A donor in a prolate valley and a magnetic field

The masses along x, y and z are 1, 1 and 5. In effective atomic units H = ½(p_x + A_x)² + ½(p_y + A_y)² + 0.1p_z² − 1/r, with A = 1.5(−y, x, 0) for a field B = 3. Enclose E, the lowest level with L_z = m = 0 and even parity under z → −z, in the 3D continuum.

Bounds are rounded outwards (lower ones down, upper ones up). Gaps and percentages come from the printed numbers.

Without the attraction the spectrum starts at E₀ = 1.5, the lowest Landau level.

Lowering every inverse mass to 0.2 and dropping the harmonic term leaves a Coulomb level with n = 1, so E ≥ −1/(2·0.2·1²) ≥ −2.500. The kinetic energy contains 0.1(p_x² + p_y² + p_z²) and 0.4(p_x² + p_y²). Each can take part of the charge, as a Coulomb problem in 3 and 2 dimensions with n ≥ 1 and 1/2. Shares in the ratio 0.2 : 0.2 give E ≥ −1/0.8 ≥ −1.250. From above, the trial function e^(−λr) with nℓ = 1s has ⟨H⟩ = (11/30)λ² − λ + 2.25/λ², and λ = 2.1 gives E ≤ 0.028.

To prove E ≥ ε, show that H − ε has no negative eigenvalue. For a share t of the kinetic energy, write H − ε = [t(p² + λ²)/2 − 1/r] + W. The bracket is diagonal in the Sturmians, which are Coulomb functions with the common exponent λ and ⟨1/r⟩ = 1. Its entries are tλn − 1, with n = radial nodes + ℓ + 1, so only the first few are negative. W is a sum of squares ‖Xψ‖². Projecting each Xψ on a few Sturmians can only lower it, and leaves a finite matrix (Bazley–Fox).

Take t = 0.2, λ = 3.8 and ε = −0.245, so that W = 0.4|p_x − ip_y − 1.5i(x − iy)|² + 0.225(x² + y²) + 0.001 in this sector, where |X|² means X†X. Drop the last term, which is positive. Let c₁ to c₈ be ψ's coefficients on (nℓ) = 1s, 2s, 3s, 3d, 4s, 4d, 5s, 5d. The bracket is nonnegative on all others, and on these it gives
  −0.24c₁² + 0.52c₂² + 1.28c₃² + 1.28c₄² + 2.04c₅² + 2.04c₆² + 2.8c₇² + 2.8c₈².
Projected on n ≤ 3, the term in |p_x − ip_y − 1.5i(x − iy)|² adds
  0.6290(c₁ + 0.9279c₂ − 0.6018c₃ + 1.099c₄ − 0.7604c₅ + 0.6098c₆ + 0.1123c₇ − 0.09392c₈)²
  + 0.2725(c₂ + 1.564c₃ − 0.6791c₄ − 2.399c₅ + 1.994c₆ + 0.3021c₇ − 0.2528c₈)².
The term in x² + y² adds
  0.008201(c₁ − (3√2/2)c₂ + √3 c₃ − (√6/2)c₄ − (1/2)c₅ + (1/2)c₆)²
  + 0.02050(c₂ − √6 c₃ + (2√3/5)c₄ + (3√2/2)c₅ − (9√2/10)c₆ − (√10/5)c₇ + (√7/5)c₈)².
The sum has the diagonal 0.397, 1.39, 2.32, 2.19, 4.07, 3.39, 2.84, 2.83. Eliminating c₈ down to c₁ gives the pivots 2.83, 2.84, 3.36, 3.24, 2.19, 1.83, 0.939, 0.018. With no negative pivots, E ≥ −0.245.

Now every square is projected on n ≤ N + 1 and ℓ ≤ max ℓ + 1. The upper bound is Rayleigh–Ritz's on n ≤ N, with its own λ, and both are checked in interval arithmetic.
N | max ℓ | functions | λ | t | lower | upper | gap/binding | seconds, given λ
1 | 0 | 1 | 4.5 | 0.15 | −0.30 | 0.03 | 0.20 | 0.09
2 | 1 | 2 | 4 | 0.18 | −0.216 | −0.03 | 0.11 | 0.09
3 | 2 | 4 | 6 | 0.085 | −0.160 | −0.119 | 0.025 | 0.1
5 | 4 | 9 | 8 | 0.049 | −0.1425 | −0.1340 | 0.0052 | 0.1
7 | 6 | 16 | 8 | 0.048 | −0.1380 | −0.13545 | 0.0016 | 0.1
10 | 9 | 30 | 10 | 0.031 | −0.13661 | −0.135690 | 5.6e-4 | 0.1
14 | 13 | 56 | 12 | 0.022 | −0.13601 | −0.135743 | 1.6e-4 | 0.1
20 | 17 | 108 | 15 | 0.014 | −0.135823 | −0.1357496 | 4.5e-5 | 0.1
28 | 21 | 198 | 20 | 0.0081 | −0.135772 | −0.1357504 | 1.3e-5 | 0.2
40 | 27 | 378 | 25 | 0.0052 | −0.1357562 | −0.1357506 | 3.4e-6 | 0.5
55 | 35 | 684 | 30 | 0.0036 | −0.1357525 | −0.1357506 | 1.2e-6 | 2
The binding energy obeys 1.6357506 ≤ E₀ − E ≤ 1.6357525, and relative gaps use its lower end. The earlier lower bounds fall short of the best upper one by 145% (heaviest mass), 68% (split charge) and 6.7% (the worked projection).

At N = 28 and ε = −0.135772, W = 0.49595|p_x − ip_y − 1.5i(x − iy)|² + 0.0091125(x² + y²) + 0.09595p_z² + 0.003622. Without the term in |p_x − ip_y − 1.5i(x − iy)|², the bound is −15; without x² + y², the bound is −0.1397; without p_z², the bound is −0.91.

Keeping only the lowest angular momenta, at N = 28 and the same λ, with t searched afresh:
max ℓ | its weight in ψ at N = 55 (uncertified) | lower | upper
0 | 0.9599 | −0.52 | −0.045
2 | 0.0380 | −0.1424 | −0.125
4 | 0.0019 | −0.13630 | −0.1347
6 | 1.1e-4 | −0.135820 | −0.13564
8 | 7.8e-6 | −0.135776 | −0.135740

The best Ritz function's moments (uncertified), with the first trial's in brackets, are ⟨1/r⟩ ≈ 2.17 (2.10), ⟨x² + y²⟩ ≈ 0.423 (0.454), ⟨z²⟩ ≈ 0.102 (0.227), ⟨p_x² + p_y²⟩ ≈ 2.56 (2.94) and ⟨p_z²⟩ ≈ 2.84 (1.47).

Varying B:
B | E₀ | binding at least | at most
0.9 | 0.45 | 1.1456 | 1.1458
2.1 | 1.05 | 1.4564 | 1.4566
3 | 1.5 | 1.6357 | 1.6358
4.2 | 2.1 | 1.8357 | 1.8359

The sector's lowest level of H + gp_z² is concave in g, and its slope is the mean ⟨p_z²⟩. So the chords between lower bounds at ±g and E ≤ −0.1357506 enclose that mean.
g | lower at g | lower at −g | mean ≥ | ≤
0.03 | −0.0605362 | −0.2358970 | 2.50 | 3.34
0.003 | −0.1273385 | −0.1444060 | 2.804 | 2.886
0.0003 | −0.1349005 | −0.1366068 | 2.833 | 2.854